A sum of squares for a Heisenberg magnet on an open chain of seven sites

Site i has spin sᵢ and spin vector Sᵢ (ħ = 1). Enclose the lowest eigenvalue E₀ of
  H = 2S₁·S₂ + 2S₂·S₃ + 2S₃·S₄ + S₄·S₅ + S₅·S₆ + 2S₆·S₇, with all spins 1/2

Bounds are rounded outwards (lower ones down, upper ones up). Percentages come from the rounded numbers as printed.

The aim is to write the energy as a constant plus squares A†A, whose means cannot be negative. Write [i j] for 4Sᵢ·Sⱼ. For spins ½, [i j]² = 3 − 2[i j] and [i j][j k] + [j k][i j] = 2[i k]. Let K = 4H = 2[1 2] + 2[2 3] + 2[3 4] + [4 5] + [5 6] + 2[6 7], and take
  A₁ = 3 + [1 2] + [1 3] + [2 3]
    A₁² = 18 + 6[1 2] + 6[1 3] + 6[2 3]
  A₂ = [5 6] + 2[5 7]
    A₂² = 15 − 2[5 6] + 4[6 7] − 8[5 7]
  A₃ = 5 − 4[1 3] − [1 4] + [3 4]
    A₃² = 79 − 74[1 3] − 20[1 4] + 16[3 4]
  A₄ = 11 + [1 4] + 3[3 4] + 2[4 5]
    A₄² = 163 + 20[1 4] + 48[3 4] + 36[4 5] + 6[1 3] + 4[1 5] + 12[3 5]
  A₅ = 6 + [5 6] + 2[6 7]
    A₅² = 51 + 10[5 6] + 16[6 7] + 4[5 7]
Let W = 12A₁² + 2A₂² + A₃² + A₄² + 4A₅², and compare it with the energy term by term:
operator | coefficient in W | in 36K
[1 2] | 12·6 = 72 | 72
[2 3] | 12·6 = 72 | 72
[3 4] | 16 + 48 = 64 | 72
[4 5] | 36 | 36
[5 6] | 2·(−2) + 4·10 = 36 | 36
[6 7] | 2·4 + 4·16 = 72 | 72
[1 3] | 12·6 − 74 + 6 = 4 | 0
[5 7] | 2·(−8) + 4·4 = 0 | 0
[1 4] | −20 + 20 = 0 | 0
[1 5] | 4 | 0
[3 5] | 12 | 0
1 | 12·18 + 2·15 + 79 + 163 + 4·51 = 692 | 0
So 36K = W − 692 + 8[3 4] − 4[1 3] − 4[1 5] − 12[3 5]. As ⟨W⟩ ≥ 0 and each bracket is −3 or 1, 4E₀ ≥ (−692 − 24 − 4 − 4 − 12)/36 = −184/9 ≥ −20.4445.

For an upper bound, take −a + 4b + 2c − d, where a = (1,2)(3,4)(5,6), b = (1,2)(3,4)(6,7), c = (2,3)(4,5)(6,7), d = (1,3)(2,5)(6,7) are products of singlets (↑↓ − ↓↑)/√2, with the free spin up. Between two of them, Sᵢ·Sⱼ is −3/4 or 3/4 times the overlap if their bonds link i to j in an odd or even number of steps, and otherwise 0. So
  ⟨a|H|a⟩ = (3/4)(−2 − 2 − 1) = −15/4
  ⟨a|b⟩ = −1/2, ⟨a|H|b⟩ = (−3/8)(−2 − 2 − 1 − 2) = 21/8
  ⟨a|c⟩ = −1/8, ⟨a|H|c⟩ = (−3/32)(−2 − 2 − 2 − 1 − 1 − 2) = 15/16
  ⟨a|d⟩ = −1/8, ⟨a|H|d⟩ = (−3/32)(−2 + 2 − 2 + 1 − 1 − 2) = 3/8
  ⟨b|H|b⟩ = (3/4)(−2 − 2 − 2) = −9/2
  ⟨b|c⟩ = 1/4, ⟨b|H|c⟩ = (3/16)(−2 − 2 − 2 − 1 − 2) = −27/16
  ⟨b|d⟩ = 1/4, ⟨b|H|d⟩ = (3/16)(−2 + 2 − 2 + 1 − 2) = −9/16
  ⟨c|H|c⟩ = (3/4)(−2 − 1 − 2) = −15/4
  ⟨c|d⟩ = 1/4, ⟨c|H|d⟩ = (3/16)(2 − 2 − 2 − 1 − 2) = −15/16
  ⟨d|H|d⟩ = (3/4)(−2) = −3/2
and ⟨H⟩ = [−15/4 − 8·(21/8) − 4·(15/16) + 2·(3/8) + 16·(−9/2) + 16·(−27/16) − 8·(−9/16) + 4·(−15/4) − 4·(−15/16) − 3/2]/[1 − 8·(−1/2) − 4·(−1/8) + 2·(−1/8) + 16 + 16·(1/4) − 8·(1/4) + 4 − 4·(1/4) + 1] = −540/109 ≤ −4.9541.

Hence −5.1112 ≤ E₀ ≤ −4.9541, a gap of 3.2% of the trial energy's depth below the spectrum's mean (at 0). Numerically (uncertified) E₀ ≈ −4.9847, so the lower bound has 81% of the slack.